Two-mode Dicke model of 50 qubits

N = 50 qubits with Pauli matrices X, Y, Z couple to two untruncated modes through q = a + a†, q′ = b + b† and y = ΣXᵢ/√N. In units of a's quantum,
H = a†a + 2.25b†b + ΣZᵢ + 0.3qy + 0.25q′y.
Enclose the ground energy E over all spin sectors, and ⟨q²⟩.

Bounds and percentage ranges are rounded outwards (lower ends down, upper ends up). Gaps and percentage errors come from the printed numbers.

With |A|² = A†A, a†a = |a − a†|²/4 + q²/4 − 1/2, so the commuting coordinates x = (q, q′, y) have the potential xᵀKx/4, with K = [1, 0, 0.6; 0, 2.25, 0.5; 0.6, 0.5, 0]. The qubits' splitting is Δ = 2. If their total spin were an oscillator (Holstein–Primakoff), the squared frequencies would be the eigenvalues of diag(1, 2.25, 2)(K + diag(0, 0, 2)), so z³ − 10.0625z² + 27.4675z − 15.48 = 0 and z ≈ 0.758, 3.54, 5.76. The unrounded roots estimate E as (Σ√z − 5.25)/2 − 50 ≈ −50.048315. A product state with ⟨X⟩ = 0, and each mode in its best Gaussian state, gives E ≤ −50.000000. Ritz's method on 19065 permutation-symmetric states about it gives E ≤ −50.048252, a gain of C ≈ 0.0483.

From below, subtract |A|²/4 for one operator A on each mode and each qubit, as if the ground state were a Gaussian in x.
For a: A = (a − a†) + 0.955q − 0.016q′ + 0.207y. Its commutator leaves (0.955 − 1)/2 = −0.0225.
For b: A = 1.5(b − b†) − 0.023q + 1.49q′ + 0.18y. Its commutator leaves (2.235 − 2.25)/2 = −0.0075.
For a qubit: A = −icY + 1.416(X − y/√50) + (0.293q + 0.169q′ + 1.388y)/√50. Its own X has the weight 1.416 + (1.388 − 1.416)/50 = 1.41544, so c = 2/1.41544 ≈ 1.4129882 makes the commutator supply Z. In the sum over the group, Σ(X − y/√N)² = N − y² and its cross terms cancel, so the group costs 50(c² + 1.416²)/4 ≤ 50.019896.
Let W's rows be the linear forms in x that end each A. What is left of K is
K + diag(0, 0, 1.416²) − WᵀW = [0.001597, 0.000033, −0.000229; 0.000033, 0.001083, 0.00054; −0.000229, 0.00054, 0.003263].
That is positive semidefinite, with the nonzero pivots 0.0016, 0.0011, 0.0030, so E ≥ −0.0225 − 0.0075 − 50.019896 = −50.049896.

With more digits, and with parts of W left out:
restriction | lower bound | gap/C | time
no x in the modes' A (adiabatic) | −51.626 | 33 | 20 ms
W diagonal | −50.642 | 12 | 20 ms
no q or q′ in the qubits' A | −50.126 | 1.6 | 20 ms
no y in the modes' A | −50.081 | 0.68 | 10 ms
no restriction | −50.048276 | 5.0e-4 | 10 ms
The oscillator estimate is too low by 0.080% to 0.14% of C.

Re-optimized squares give H + 0.002q² ≥ −50.046085 and H − 0.002q² ≥ −50.050477. Subtracting E ≤ −50.048252 and dividing shows 1.0835 ≤ ⟨q²⟩ ≤ 1.1125 in the ground state, where a's vacuum has 1.

With one thing changed, and C taken afresh in each row:
change | product state's energy (⟨X⟩ = 0) | oscillator estimate | E | gap/C
mode–qubit couplings × 0.25 | −50.0000000 | −50.0028065 | [−50.0028070, −50.0028063] | 2.5e-4
× 0.5 | −50.0000000 | −50.0113800 | [−50.0113786, −50.0113770] | 1.4e-4
× 0.75 | −50.0000000 | −50.0262205 | [−50.0262099, −50.0262036] | 2.4e-4
× 1.5 | −50.00000 | −50.12333 | [−50.12299, −50.12274] | 0.0020
× 2 | −50.0000 | −50.3139 | [−50.3057, −50.2989] | 0.023
each N × 4 | −200.0000000 | −200.0483149 | [−200.0483083, −200.0482992] | 1.9e-4
each N × 20 | −1000.000000 | −1000.048315 | [−1000.048327, −1000.048311] | 3.3e-4